Γ₈⊗t₂ Jahn–Teller model with anharmonicity: bounds on ⟨N⟩

An electronic quartet is coupled to three degenerate vibrations aᵢ through Hermitian 4×4 matrices with ΓᵢΓₖ + ΓₖΓᵢ = 2δᵢₖ. Their number of quanta, N = Σaᵢ†aᵢ, has no cut-off, and in units of one quantum
H = N + 0.1N(N − 1) + 0.2ΣᵢΓᵢ(aᵢ + aᵢ†).
Enclose ⟨N⟩ in the lowest of the states that H connects to a state of one quantum that ΣΓᵢaᵢ annihilates.

Bounds are rounded outwards (lower ones down, upper ones up), and pivots are rounded down. Widths come from the printed numbers.

With A = ΣΓᵢaᵢ, anticommutation gives AA† + A†A = 2N + 3. So repeated A† generates a chain from N = 1, along which A†A takes the values 0, 5, 2, 7, 4, …. In this chain d(n) = ⟨n|H|n⟩ and β(n) = ⟨n−1|H|n⟩², counting sites from 0.
d(2j) = (2j+1) + 0.1(2j+1)(2j) = 0.4j² + 2.2j + 1, β(2j) = 0.04(2j).
d(2j+1) = (2j+2) + 0.1(2j+2)(2j+1) = 0.4j² + 2.6j + 2.2, β(2j+1) = 0.04(2j+5).
Thus d = 1, 2.2, 3.6, 5.2, 7, 9, 11.2, 13.6, … and β = 0, 0.2, 0.08, 0.28, 0.16, 0.36, 0.24, 0.44, ….

The lowest state is a trial state for H + εN, whose lowest level therefore obeys E(ε) ≤ E(0) + ε⟨N⟩. So E(0) is needed from above, and E(±ε) from below. The state ψ = (200, −68, 7, −1) has Σψ² = 44674 and Σdψ² = 40000 + 10172.8 + 176.4 + 5.2 = 50354.4, and the links subtract 2(13600√0.2 + 476√0.08 + 7√0.28) ≥ 12440.8, so ⟨H⟩ ≤ (50354.4 − 12440.8)/44674 ≤ 0.8487. Its own value of N, (40000 + 9248 + 147 + 4)/44674 ≈ 1.11, is no bound.

For ε = 0.05, d(2j) = 0.4j² + 2.3j + 1.05 and d(2j+1) = 0.4j² + 2.7j + 2.3. For any weight q > 0, a link can lower the energy by at most qψ(n)² + (β/q)ψ(n−1)², by a completed square. So H ≥ diag R, with R(n) = d(n) − q(n) − β(n+1)/q(n+1) and q(0) = 0. The weights q(2j) = 1.25(2j) and q(2j+1) = 0.5(2j+5) give
R(2j) = 0.4j² + 2.3j + 1.05 − 1.25(2j) − 0.08 = 0.4j² − 0.2j + 0.97,
R(2j+1) = 0.4j² + 2.7j + 2.3 − 0.5(2j+5) − 0.032 = 0.4j² + 1.7j − 0.232.
Beyond site 3, R(n) ≥ R(4) = 2.17 ≥ x = 0.9036, so there the pivots of H − x, eliminated inwards by p(n) = d(n) − x − β(n+1)/p(n+1), are at least q(n). From q(4) = 5, rounding down:
p(3): 4.4964 − 0.16/5 → 4.4644
p(2): 2.8464 − 0.28/4.4644 → 2.7836
p(1): 1.3964 − 0.08/2.7836 → 1.3676
p(0): 0.1464 − 0.2/1.3676 → 0.0001
All are positive, so E(0.05) ≥ 0.9036.

For ε = −0.05, d(2j) = 0.4j² + 2.1j + 0.95 and d(2j+1) = 0.4j² + 2.5j + 2.1. The same q gives R(2j) = 0.4j² − 0.4j + 0.87 and R(2j+1) = 0.4j² + 1.5j − 0.432. Beyond site 3, R(n) ≥ R(4) = 1.67 ≥ x = 0.7931, and from q(4) = 5:
p(3): 4.2069 − 0.16/5 → 4.1749
p(2): 2.6569 − 0.28/4.1749 → 2.5898
p(1): 1.3069 − 0.08/2.5898 → 1.276
p(0): 0.1569 − 0.2/1.276 → 0.0001
So E(−0.05) ≥ 0.7931.

Hence ⟨N⟩ ≥ (0.9036 − 0.8487)/0.05 = 1.098 and ⟨N⟩ ≤ (0.8487 − 0.7931)/0.05 = 1.112. With more digits in the energies, and ⟨N⟩ ≈ 1.10 as the scale:
last site kept | ε | lower | upper | width/⟨N⟩
1 | ±0.1 | 1.06 | 1.32 | 0.24
1 | ±0.01 | 0.77 | 1.43 | 0.60
1 | ±0.001 | −2.14 | 4.34 | 5.9
3 | ±0.1 | 1.098 | 1.113 | 0.014
3 | ±0.01 | 1.1042 | 1.1057 | 0.0014
3 | ±0.001 | 1.1043 | 1.1056 | 0.0012
5 | ±0.1 | 1.098 | 1.113 | 0.014
5 | ±0.01 | 1.1042 | 1.1057 | 0.0014
5 | ±0.001 | 1.10488 | 1.10503 | 1.4e-4

The curvature −E″(0) ≈ 0.13 adds about 0.13|ε| to the width at small ε, while errors in the energies are divided by |ε|. From the row with last site 5 and ε = ±0.001, 1.10488 ≤ ⟨N⟩ ≤ 1.10503.